A moment bootstrap for the t–J model on the sawtooth chain at n = 2/3

Spin-½ electrons move on an infinite one-dimensional lattice with sites A and B in each cell, and the operators c are projected so that no site is doubly occupied. Each cell's bonds, with the far end's cell offset in brackets, are of two types:
  α (base): A–A(1), with t = 1, J = 0.5
  β (teeth): A–B, B–A(1), with t = 1.4, J = 0.98
Coordination numbers are 4 for A, and 2 for B.

  H = Σ_bonds [−t T_ij + J(S_i·S_j − (1/4) n_i n_j)],

with T_ij = Σ_σ (c†_iσ c_jσ + h.c.), n_i = n_i↑ + n_i↓ and S_i the spin at i. There are n = 2/3 electrons per site, or 4/3 per cell, and e is the ground-state energy per site. Which families of operators raise the lower bound on e most?

Bounds on e are rounded outwards (lower ones down, upper ones up). Gaps and percentages come from the rounded bounds.

For any operators O_a, the matrix ⟨O_a† O_b⟩ is positive semidefinite. The expectation values (moments) of a ground state averaged over the symmetries of H obey this. So the least energy of all symmetric moments that do, and that have the given density, is a lower bound, which a sum of squares certifies. Sites are named by position, so B1 is site B of cell 1. The equations of motion
  [c↑(A1), H] = −[c↑(A0) + c↑(A2)] − 1.4 [c↑(B0) + c↑(B1)] − 0.125 [n(A0) + n(A2)] c↑(A1) + 0.25([S(A0) + S(A2)]·σ c(A1))↑ + 0.5 n(A1) [c↑(A0) + c↑(A2)] − (S(A1)·σ [c(A0) + c(A2)])↑ − 0.245 [n(B0) + n(B1)] c↑(A1) + 0.49([S(B0) + S(B1)]·σ c(A1))↑ + 0.7 n(A1) [c↑(B0) + c↑(B1)] − 1.4(S(A1)·σ [c(B0) + c(B1)])↑,
  [c↑(B0), H] = −1.4 [c↑(A0) + c↑(A1)] − 0.245 [n(A0) + n(A1)] c↑(B0) + 0.49([S(A0) + S(A1)]·σ c(B0))↑ + 0.7 n(B0) [c↑(A0) + c↑(A1)] − 1.4(S(B0)·σ [c(A0) + c(A1)])↑
suggest which O to try, with σ the Pauli matrices.

Positive density matrices on single bonds, kept throughout, give e ≥ −1.6915. At that optimum the amplitudes g = ⟨c†_i↑ c_j↑⟩ around site A have Σg² = 2 × 0.196² + 2 × 0.164² ≈ 0.131, within Pauli's limit ⟨n↑⟩(1 − ⟨n↑⟩) = 0.304 × 0.696 ≈ 0.212. Operators are taken from windows: those of radius 0 to 6, counted in bonds, around the site B0 hold 1, 3, 7, 11, 15, 19 and 23 sites. Taking as O every c_i and c†_i in the largest window gives −1.6572. That optimum has Σg² = 2 × 0.156² + 2 × 0.167² ≈ 0.104. The site is empty, spin up or spin down with probabilities 0.347, 0.3265 and 0.3265, and Cauchy–Schwarz limits Σg² to 0.347 × 0.3265 ≈ 0.113. With windows of radius 0, 1, 2, 3, 5 and 6 this bound is −1.6915, −1.6915, −1.6596, −1.6578, −1.6572 and −1.6572.

Upper bounds come from trial states. Uncorrelated sites, filled at random, have energy −41/300. A Fermi sea with one fixed spin direction on each site in a tripled cell (a net spin of 0.17 per site, densities that differ by up to 0.54 on equivalent sites) gives e ≤ −0.8224. Matrix-product states of bond dimension 16, 40 and 100 give e ≤ −1.2313, −1.2349 and −1.2355. A gap is the distance from a lower bound to −1.2355, relative to the energy −41/300 + 1.2355 ≈ 1.0988 gained over the uncorrelated sites.

Each round now tries every remaining family and keeps the best. One-site operators fill the window of radius 3, and the others that of radius 2, which has 9 bonds. Here a pair i, j is a bond; a triple i, j, k is any three connected sites; l is two bonds from i; ñ_i = n_i − 2/3. Adjoints and all spin components are included. The 5-site ρ is the density matrix of the sites A0 B0 A1 B1 A2. A ground state also has ⟨[H, O]⟩ = 0, which is tried for number-conserving O of low degree whose equation needs no new moments. Trials above a size limit were skipped. Each entry is the rise of the rounded lower bound, in percent of the distance 0.4217 from −1.6572 to the upper bound, and 0 stands for anything under 0.05.
family | new moments at first | round 1 | round 2 | round 3 | round 4 | round 5
{n_i, S_i, c†_i c_j} | 106 | 68.8 | 2.0 | 0.2 | 0 | not tried
c_i c_j | 28 | 7.5 | 0 | 0 | 0 | 0
ñ_i c_j | 112 | 38.4 | 1.3 | 0.8 | 0.5 | kept
S_i c_j | 150 | 83.5 | 5.1 | kept | kept | kept
S_i S_j | 35 | 4.6 | 0 | 0 | 0 | 0
ñ_i ñ_j | 16 | 0 | 0 | 0 | 0 | 0
c†_i c_j c_k | 679 | 45.1 | 3.8 | 2.3 | kept | kept
S_i S_l | 38 | 0 | 0 | 0 | 0 | 0
5-site ρ | 314 | 86.7 | kept | kept | kept | kept
⟨[H, O]⟩ = 0 | 0 | no equations | 0.1 | 0.1 | 0.1 | 0.2
Most of what S_i c_j offered in round 1 is also supplied by 5-site ρ. Most of what {n_i, S_i, c†_i c_j} offered in round 1 is also supplied by 5-site ρ.

In the ladder each row adds to those above it. The last columns are some uncertified means at one optimum. Sums and limits use their unrounded values.
added | moments | largest matrix | seconds for this solve alone | lower bound | gap | T_ij on α | S_i·S_j on α | T_ij on β | S_i·S_j on β | n_i n_j on β | Σg² | its Cauchy–Schwarz limit
bonds only | 8 | 2 | <0.1 | −1.6915 | 41% | 0.784 | −0.162 | 0.656 | −0.250 | 0.333 | 0.131 | 0.119
c_i | 38 | 23 | <0.1 | −1.6572 | 38% | 0.625 | −0.255 | 0.666 | −0.250 | 0.333 | 0.104 | 0.113
5-site ρ | 352 | 30 | 0.4 | −1.2915 | 5.1% | 0.367 | −0.070 | 0.554 | −0.202 | 0.375 | 0.055 | 0.113
S_i c_j | 454 | 41 | 0.4 | −1.2700 | 3.1% | 0.384 | −0.082 | 0.543 | −0.186 | 0.373 | 0.055 | 0.114
c†_i c_j c_k | 1193 | 107 | 3 | −1.2604 | 2.3% | 0.381 | −0.078 | 0.536 | −0.187 | 0.379 | 0.054 | 0.114
ñ_i c_j | 1419 | 125 | 4 | −1.2581 | 2.1% | 0.380 | −0.077 | 0.534 | −0.187 | 0.380 | 0.054 | 0.114
⟨[H, O]⟩ = 0 | 1419 | 125 | 5 | −1.2573 | 2.0% | 0.379 | −0.075 | 0.533 | −0.190 | 0.381 | 0.053 | 0.114
all the others at once | 1602 | 125 | 6 | −1.2573 | 2.0% | 0.379 | −0.075 | 0.533 | −0.190 | 0.381 | 0.053 | 0.114
A spin with four neighbours has Σ_j S_i·S_j ≥ −1.5. In the row 'c_i', site A holds a spin with probability 0.653, which allows −0.980, yet the sum is −1.011. The later rows respect this to 0.01 at that site.

From the bound −1.2573 after round 5, leaving out c_i costs 0.0240; S_i c_j costs 0.0104; c†_i c_j c_k costs 0.0076; ñ_i c_j costs 0.0027; 5-site ρ costs 0.0021; ⟨[H, O]⟩ = 0 costs 0.0008.

The gap 0.0218 of the best bound splits among the terms of H by the difference of their uncertified means:
term | coefficient per site | mean in the bound | in the best trial state | part of the gap
T_ij on α bonds | −0.5 | 0.3786 | 0.3783 | 0.0002
S_i·S_j on α bonds | 0.25 | −0.0747 | −0.0719 | 0.0007
n_i n_j on α bonds | −0.0625 | 0.3840 | 0.3894 | −0.0003
T_ij on β bonds | −1.4 | 0.5331 | 0.5184 | 0.0206
S_i·S_j on β bonds | 0.98 | −0.1895 | −0.1869 | 0.0025
n_i n_j on β bonds | −0.245 | 0.3805 | 0.3883 | −0.0019

Result: −1.2573 ≤ e ≤ −1.2355, a gap of 2.0%. The best mean-field energy found, −0.8224, is too high by 0.4131 to 0.4349.